Where Temple's bound loses for ¹A₁′, ³A₂″ and ³E′ in two electrons on five charges 3/4 (trigonal bipyramid, R = 2.5 bohr)

Two electrons move in the continuum around fixed point charges: X(1) and X(2) are the poles of a trigonal bipyramid with every edge R, and X(3), X(4) and X(5) go round its equator, where R = 2.5. In atomic units Ĥ = h₁ + h₂ + 1/r₁₂, with h = −∇²/2 − (3/4)/r_X(1) − (3/4)/r_X(2) − (3/4)/r_X(3) − (3/4)/r_X(4) − (3/4)/r_X(5). Energies omit the Coulomb energy among the centres, 9·(9/16)/2.5 + (9/16)/4.082 ≈ 2.163. The point group is D3h, with X(1) at (0, 0, 2.04) and X(3) at (1.44, 0, 0) and the others placed by symmetry. In each of the sectors ¹A₁′ (totally symmetric), ³A₂″ (transforming like z) and ³E′ (transforming like x), the levels are E₀ ≤ E₁ ≤ …, with each multiplet counted once. How is a trial function's residual spread over kinetic energy, and what does weighting it gain?

Bounds are rounded outwards (lower ones and ρ down, upper ones up), and gaps and percentages come from the printed numbers. Gaps, w and w·m are rounded up, and shares of ‖r‖² down.

Certified lower bounds on the levels of h include −1.6943 (1a₁′), −1.2568 (1a₂″), −1.1813 (1e′), −0.9271 (2a₁′), −0.6995 (2e′), −0.6014 (2a₂″) and −0.5881 (3e′). Their sums bound the levels of Ĥ, as the repulsion is positive. Bazley's projection, 1/r₁₂ ≥ (Q r₁₂ Q)⁻¹ with Q spanned by the pairs of 35 orbitals, restores part of it:

sector | some low configurations without repulsion | Bazley's E₀ ≥ | Bazley's E₁ ≥
¹A₁′ | (1a₁′)² −3.3886, 1a₁′ 2a₁′ −2.6214, (1a₂″)² −2.5136 | −2.9026 | −2.2935
³A₂″ | 1a₁′ 1a₂″ −2.9511, 1a₁′ 2a₂″ −2.2957, 1a₂″ 2a₁′ −2.1839 | −2.6126 | −2.0766
³E′ | 1a₁′ 1e′ −2.8756, 1a₁′ 2e′ −2.3938, 1a₁′ 3e′ −2.2824 | −2.5207 | −2.1086

For a normalized ψ of K symmetrized correlated Gaussians, λ = ⟨Ĥ⟩ is an upper bound and r = (Ĥ − λ)ψ is the residual. If λ < ρ ≤ E₁, then (Ĥ − E₀)(Ĥ − ρ) ≥ 0, which gives Temple's E₀ ≥ λ − ‖r‖²/(ρ − λ). Even with half its kinetic energy, h is certified to stay above −2. So with T the electrons' kinetic energy and any s > 0, Ĥ + c ≥ (T + s)/2 for c = 4 + s/2. Dividing the product by Ĥ + c discounts the residual's short wavelengths, and gives the weighted bound E₀ ≥ λ − μ(ρ + c)/(ρ − λ) for a certified μ ≥ 2⟨r|(T + s)⁻¹|r⟩. Both norms are rounded up far enough to cover the rounding of λ.

Both norms come from m(t) = ⟨r|exp(−tT)|r⟩, in which kinetic energies above about 1/t are damped: ‖r‖² = m(0), and μ must be at least 2∫exp(−st)m(t)dt over t > 0. That integrand is convex, so trapezoids overestimate it, and any μ ≥ Σ w·m will do. The weight w is exp(−st) times the lengths of the intervals beside t, with 2/s for the unbounded one. Each sector's first table has m for several bases, and that sum for the largest, all rounded up. Its second compares some smaller bases' gaps with their error, estimated by the height δ of their λ above the best one.

¹A₁′ has ρ = −2.294, s = 0.5 and c = 4.25:

t | m, K = 8 | m, K = 32 | m, K = 128 | w | w·m
0 | 0.133 | 0.0297 | 0.00444 | 0.000100 | 4.44×10⁻⁷
0.0001 | not computed | not computed | 0.000213 | 0.000500 | 1.07×10⁻⁷
0.0005 | not computed | 0.00489 | 7.19×10⁻⁵ | 0.00190 | 1.37×10⁻⁷
0.002 | 0.0584 | 0.00245 | 3.06×10⁻⁵ | 0.00950 | 2.91×10⁻⁷
0.01 | 0.0246 | 0.000951 | 1.04×10⁻⁵ | 0.0478 | 4.98×10⁻⁷
0.05 | 0.00751 | 0.000264 | 3.20×10⁻⁶ | 0.186 | 5.96×10⁻⁷
0.2 | 0.00206 | 5.57×10⁻⁵ | 8.19×10⁻⁷ | 0.860 | 7.05×10⁻⁷
1 | 0.000157 | 3.28×10⁻⁶ | 7.55×10⁻⁸ | 2.92 | 2.21×10⁻⁷

The sum is at most 3.00×10⁻⁶. With μ = 3.00×10⁻⁶ and λ = −2.88846001 the gap is 3.00×10⁻⁶·1.956/0.59446001 ≤ 0.00000988, against Temple's 0.00444/0.59446001 ≤ 0.00747. So E₀ ∈ [−2.88846989, −2.88846001].

K | λ | δ | ‖r‖² | μ | Temple gap/δ | weighted gap/δ
2 | −2.854 | 0.0345 | 0.354 | 0.0757 | 18 | 7.7
4 | −2.8772 | 0.0113 | 0.266 | 0.0277 | 40 | 8.2
8 | −2.8861 | 0.00236 | 0.133 | 0.00564 | 95 | 7.9
16 | −2.88802 | 0.000440 | 0.0783 | 0.00123 | 300 | 9.2
32 | −2.888388 | 7.20×10⁻⁵ | 0.0297 | 0.000200 | 694 | 9.1

³A₂″ has ρ = −2.077, s = 1 and c = 4.5:

t | m, K = 8 | m, K = 32 | m, K = 128 | w | w·m
0 | 0.111 | 0.0283 | 0.00488 | 2.00×10⁻⁵ | 9.76×10⁻⁸
2×10⁻⁵ | not computed | not computed | 0.000552 | 0.000100 | 5.52×10⁻⁸
0.0001 | not computed | not computed | 0.000186 | 0.000480 | 8.93×10⁻⁸
0.0005 | not computed | 0.00406 | 5.90×10⁻⁵ | 0.00190 | 1.13×10⁻⁷
0.002 | 0.0409 | 0.00179 | 2.36×10⁻⁵ | 0.00949 | 2.24×10⁻⁷
0.01 | 0.0150 | 0.000705 | 9.13×10⁻⁶ | 0.0476 | 4.35×10⁻⁷
0.05 | 0.00716 | 0.000174 | 3.32×10⁻⁶ | 0.181 | 6.01×10⁻⁷
0.2 | 0.00267 | 3.60×10⁻⁵ | 9.73×10⁻⁷ | 0.778 | 7.57×10⁻⁷
1 | 0.000229 | 2.94×10⁻⁶ | 1.37×10⁻⁷ | 1.04 | 1.43×10⁻⁷

The sum is at most 2.52×10⁻⁶. With μ = 2.52×10⁻⁶ and λ = −2.6061896 the gap is 2.52×10⁻⁶·2.423/0.5291896 ≤ 0.0000116, against Temple's 0.00488/0.5291896 ≤ 0.00923. So E₀ ∈ [−2.6062012, −2.6061896].

K | λ | δ | ‖r‖² | μ | Temple gap/δ | weighted gap/δ
2 | −2.576 | 0.0302 | 0.313 | 0.0551 | 21 | 8.9
4 | −2.5984 | 0.00779 | 0.211 | 0.0160 | 52 | 9.5
8 | −2.6036 | 0.00259 | 0.111 | 0.00494 | 81 | 8.8
16 | −2.60577 | 0.000420 | 0.0711 | 0.00103 | 320 | 11
32 | −2.606138 | 5.16×10⁻⁵ | 0.0283 | 0.000135 | 1036 | 12

³E′ has ρ = −2.109, s = 1 and c = 4.5:

t | m, K = 8 | m, K = 32 | m, K = 128 | w | w·m
0 | 0.116 | 0.0394 | 0.00809 | 0.000100 | 8.09×10⁻⁷
0.0001 | not computed | not computed | 0.000654 | 0.000500 | 3.27×10⁻⁷
0.0005 | not computed | 0.00979 | 0.000228 | 0.00190 | 4.34×10⁻⁷
0.002 | 0.0493 | 0.00444 | 8.10×10⁻⁵ | 0.00949 | 7.69×10⁻⁷
0.01 | 0.0235 | 0.00164 | 2.74×10⁻⁵ | 0.0476 | 1.31×10⁻⁶
0.05 | 0.0106 | 0.000397 | 8.39×10⁻⁶ | 0.181 | 1.52×10⁻⁶
0.2 | 0.00345 | 0.000103 | 1.90×10⁻⁶ | 0.778 | 1.48×10⁻⁶
1 | 0.000258 | 7.71×10⁻⁶ | 1.65×10⁻⁷ | 1.04 | 1.72×10⁻⁷

The sum is at most 6.83×10⁻⁶. With μ = 6.83×10⁻⁶ and λ = −2.5135928 the gap is 6.83×10⁻⁶·2.391/0.4045928 ≤ 0.0000404, against Temple's 0.00809/0.4045928 ≤ 0.0200. So E₀ ∈ [−2.5136332, −2.5135928].

K | λ | δ | ‖r‖² | μ | Temple gap/δ | weighted gap/δ
1 | −2.447 | 0.0666 | 0.341 | 0.0990 | 15 | 11
2 | −2.490 | 0.0236 | 0.276 | 0.0393 | 31 | 10
4 | −2.5045 | 0.00909 | 0.196 | 0.0174 | 55 | 12
8 | −2.5102 | 0.00339 | 0.116 | 0.00670 | 85 | 12
32 | −2.51346 | 0.000133 | 0.0394 | 0.000319 | 732 | 14

At most 2.72 m(t) of ‖r‖² can lie at kinetic energies T < 1/t, so the rest lies higher. That share is shown for the largest basis, using a lower bound on its ‖r‖². The table also gives the factors by which the error and the two norms fall as K grows, and the enclosure's width relative to the ionization energy (the ion's ground energy, from a separate trial function, less this level's upper bound: −1.694 + 2.888 = 1.194 for ¹A₁′, −1.694 + 2.606 = 0.912 for ³A₂″, −1.694 + 2.513 = 0.819 for ³E′).

sector | share of ‖r‖² | K | δ falls by | μ by | ‖r‖² by | width | seconds for the largest basis
¹A₁′ | 1 − 2.72·0.000213/0.00442 ≥ 86% at T > 10000 | 8 → 32 | 33 | 28 | 4.5 | 0.00083% | 67
³A₂″ | 1 − 2.72·0.000186/0.00486 ≥ 89% at T > 10000 | 8 → 32 | 50 | 37 | 3.9 | 0.0013% | 75
³E′ | 1 − 2.72·0.000654/0.00807 ≥ 77% at T > 10000 | 4 → 32 | 68 | 55 | 5.0 | 0.0049% | 73